Bounds from concavity in the Hubbard model on a chain with triangles, four-rings and four sites per cell at n = 1

Spin-½ electrons move on an infinite one-dimensional lattice with sites A, B, C and D in each cell. Each cell's bonds, with the far end's cell offset in brackets, are of four types:
  α: A–B
  β: A–D, B–D
  γ: C–D
  δ: A–B(1), B–A(1)
Coordination numbers are 4 for A and B, 1 for C, and 3 for D.

  H = −Σ_bonds t T_ij + Σ_sites U d_i,

with T_ij = Σ_σ (c†_iσ c_jσ + h.c.), n_i = n_i↑ + n_i↓ and d_i = n_i↑ n_i↓. Here t = 1 and U = 4. There is n = 1 electron per site, and e is the ground-state energy per site. What do energy bounds at other values of U prove about w = ⟨∂H/∂U⟩ per site, in any ground state at U = 4?

Bounds on e and w are rounded outwards (lower ones down, upper ones up). Gaps come from the printed numbers.

Here w = 0.5⟨d_i on A and B⟩ + 0.25⟨d_i on C⟩ + 0.25⟨d_i on D⟩, averaged over equivalent terms. The ground state at U = 4 is a trial state at any other U, so e(U) ≤ e(4) + (U − 4)w. A lower bound at a larger U therefore limits w from below, and one at a smaller U from above.

Lower bounds come from Anderson's argument. In a symmetry-averaged state equivalent terms have equal means, so one cell of H − μ Σ n_i has the same mean as any cluster operator h with the same total coefficient for each type of term. That mean is at least the lowest level of h over all particle numbers, or the sum of these if several clusters share h. The equivalent sites are A ~ B. The coefficients are optimized on the sites A0 B0 C0 D0 (I) and A0 B0 D0 A1 (II), and then on A0 B0 A1 B1 C1 D1 A2 B2, there with T_ij and S_i·S_j allowed on further pairs (S_i the spin at i), in 3 s a point. Sites are named by position, so B1 is site B of cell 1. Upper bounds are from matrix-product states of bond dimension up to 56. The gap between the two is given relative to the energy that the upper bound gains over uncorrelated sites, filled at random so as to minimize just the on-site terms. These have energy 0.

At U = 4, with sites numbered from 1 as listed, the coefficients on four sites, at μ = 1.86, round to
  h on I = −0.07 T_12 − 0.96(T_14 + T_24)/2 − T_34 + 4 d_3 + 3.83 d_4 − 0.15(n_1 + n_2)/2 − 1.86 n_3 − 1.7 n_4.
  h on II = −0.93 T_12 − 0.11 T_13 − 0.93 T_23 − 2 T_24 − 0.02 d_1 + 6.08 d_2 + 1.94 d_4 + 0.17 d_3 − 0.08 n_1 − 2.87 n_2 − 0.62 n_4 − 0.16 n_3.
With 0, 1, 2, … electrons the lowest levels are about 0.00, −2.86, −4.66, −4.890, −4.895, −4.900, −4.895, −2.80, 0.41 on I; 0.00, −4.36, −6.73, −6.912, −6.913, −6.914, −6.82, −4.03, 0.71 on II. The proved minima give e ≥ [−4.9005 − 6.9137 + 1.86 × 4]/4 ≥ −1.094. A separate certificate, not shown, has less rounded coefficients, and its own minima over all particle numbers give −1.091.

At U = 8, the coefficients on four sites, at μ = 3.8, round to
  h on I = −0.05 T_12 − 0.88(T_14 + T_24)/2 − T_34 + 0.03(d_1 + d_2)/2 + 8 d_3 + 6.79 d_4 − 0.1(n_1 + n_2)/2 − 3.8 n_3 − 3.2 n_4.
  h on II = −0.95 T_12 − 0.15 T_13 − 0.97 T_23 − 2 T_24 − 0.05 d_1 + 12.25 d_2 + 3.77 d_4 + 1.21 d_3 − 0.03 n_1 − 5.89 n_2 − 1.58 n_4 − 0.6 n_3.
The levels are about 0.00, −4.58, −7.63, −7.796, −7.803, −7.795, −7.780, −4.35, 0.62 on I; 0.00, −6.92, −9.68, −10.251, −10.257, −10.262, −9.64, −6.40, 0.98 on II. The proved minima give e ≥ [−7.8029 − 10.2616 + 3.8 × 4]/4 ≥ −0.717. A separate certificate with less rounded coefficients gives −0.714.

The table's other lower bounds, including all those on 8 sites, come from separate certificates that are not shown. Unless stated otherwise, what follows uses the better lower bound in each row.
U | lower bound, 4 sites | lower bound, 8 sites | upper bound | gap
0 | −1.823 | −1.574 | – | –
1 | −1.593 | −1.340 | – | –
2 | −1.397 | −1.139 | −0.982 | 16%
3 | −1.231 | −0.968 | – | –
4 | −1.091 | −0.825 | −0.690 | 20%
6 | −0.873 | −0.610 | – | –
8 | −0.714 | −0.469 | −0.400 | 17%
12 | −0.509 | −0.314 | – | –
16 | −0.389 | −0.234 | – | –

The chords from U = 4 are:
  to 0: w ≤ (−0.690 + 1.574)/4 ≤ 0.221
  to 1: w ≤ (−0.690 + 1.340)/3 ≤ 0.217
  to 2: w ≤ (−0.690 + 1.139)/2 ≤ 0.225
  to 3: w ≤ (−0.690 + 0.968) ≤ 0.278
  to 6: w ≥ (−0.610 + 0.690)/2 ≥ 0.040
  to 8: w ≥ (−0.469 + 0.690)/4 ≥ 0.055
  to 12: w ≥ (−0.314 + 0.690)/8 ≥ 0.047
  to 16: w ≥ (−0.234 + 0.690)/12 ≥ 0.038
So 0.055 ≤ w ≤ 0.217, from U = 8 and 1. The trial state has 0.114 (uncertified). With four sites the range is 0.025 to 0.284. The short chord to 6 is not the best, and over so small a step the gap 0.135 amounts to 0.068 in w.

At U = 2 the best chords go to 6 and 0: w ≥ (−0.610 + 0.982)/4 ≥ 0.093 and w ≤ (−0.982 + 1.574)/2 ≤ 0.296, against 0.178 in the trial state.
At U = 8 the best chords go to 12 and 6: w ≥ (−0.314 + 0.400)/4 ≥ 0.021 and w ≤ (−0.400 + 0.610)/2 ≤ 0.105, against 0.044 in the trial state.
These two ranges overlap, so they do not prove that w changes at all. Concavity also fills in the table: e(5) is at least the average of −0.825 and −0.610, so at least −0.718, and at most −0.690 + 1 × (0.217) ≤ −0.473.